Umbrella motion of 2-aminooxazole

Let x measure the pyramidal distortion at the N of NH₂ in 2-aminooxazole (SMILES Nc1ncco1), as mass-weighted distance from planarity along a relaxed path, in units of 0.81 √u Å. In cm⁻¹, on the whole line,

H = −25.7 d²/dx² + V, V = −2007.9x² + 2240.3x⁴.

V was fitted to MP2/def2-TZVP energies for |x| ≤ 0.8 (rms error 3 cm⁻¹); the rounded numbers define H. Bound the lowest even and odd levels, E₀ and E₁, and their difference δ. All claims are about this model, not about experiment.

Bounds, including derived ones and any figure marked "at most", are rounded outwards (lower ones down, upper ones up). Widths, ratios and the percentage come from the printed numbers.

V has minima of −449.9 at x = ±0.669, with harmonic quantum 642.5. A tangent to V as a function of x² is an oscillator that lies under it:

V ≈ −463.8 + 30.773x² + 2240.3(x² − 0.455)².

Dropping the last term gives E₀ ≥ −436, from −463.8 + √(25.7·30.773). That falls short of the best upper bound below by 95% of the zero-point energy, 259.1. The tangent at x² = 0.5 gives E₁ ≥ −329, from −560.1 + 3√(25.7·232.4).

Bazley and Fox keep part of what was dropped: R² ≥ RPR for any projector P. For that take

V = −6474.467 + 5609.12x² + 2240.3(x² − 1.7)².

Its oscillator has states |n⟩ at −6474.467 + 379.677(2n + 1), and R = x² − 1.7 has ⟨n|R|n⟩ = 0.03384(2n + 1) − 1.7 and ⟨n + 2|R|n⟩ = 0.03384√((n + 1)(n + 2)). The rest of V is 2240.3R². With P on the first N states of a given parity, only finitely many levels move. For N = 1, R|0⟩ = −1.666|0⟩ + 0.04786|2⟩, so the even block is

[124.4, −178.7; −178.7, −4571.0],

with lowest eigenvalue at least −4578; the first unmoved even level is −3057. The smaller of the two bounds E₀, and is still below the tangent bound. Upper ends in the table are Ritz values in the same N + 1 states.

N | E₀ | E₁ | δ | width/final δ | time
1 | [−4578, −29] | [−3823, 73] | [−3794, 4651] | 160 | 10 ms
2 | [−3070, −123] | [−2323, −73] | [−2200, 2997] | 96 | 10 ms
4 | [−248, −189] | [−138.4, −136.3] | [50, 112] | 1.1 | 9 ms
6 | [−190.98, −190.81] | [−136.958, −136.879] | [53.85, 54.11] | 0.0048 | 9 ms
8 | [−190.82364, −190.82327] | [−136.88507, −136.88458] | [53.93820, 53.93906] | 1.6×10⁻⁵ | 9 ms
10 | [−190.8232889, −190.8232876] | [−136.8846222, −136.8846190] | [53.938665, 53.938670] | 9.3×10⁻⁸ | 10 ms

The two brackets separate at N = 4. At N = 4 the lower bound on E₀ is off by at most 58 and the upper one by at most 1.9. The last row also gives E₂ in [225.24309, 225.24310] and E₃ in [531.48190, 531.48194]. Since E₀ < V(0) = 0, the ground state of 2-aminooxazole dips at planarity; the higher eigenvalues of the last row's matrices show that exactly 2 levels lie below the barrier. E₃ − E₂ is 5.7 times δ. The semiclassical estimate 642.5·exp(−0.916)/√(eπ) = 88.0, with the barrier integral at the harmonic level, is 1.63 times δ.

With the same V and other masses, and R chosen afresh for each:

change | kinetic coefficient | N | E₀ | δ | lower end/53.938665
D for H on the N of NH₂ | 14.7 | 10 | [−235.123, −235.122] | [16.120, 16.121] | 0.299
T for H on the N of NH₂ | 10.8 | 10 | [−259.480, −259.479] | [6.9341, 6.9342] | 0.129

Gaps and ratios use the printed bounds unless stated. Intermediate decimals and uncertified values are each rounded from full precision. The final bounds are the row N = 10, and the worked block is the row N = 1.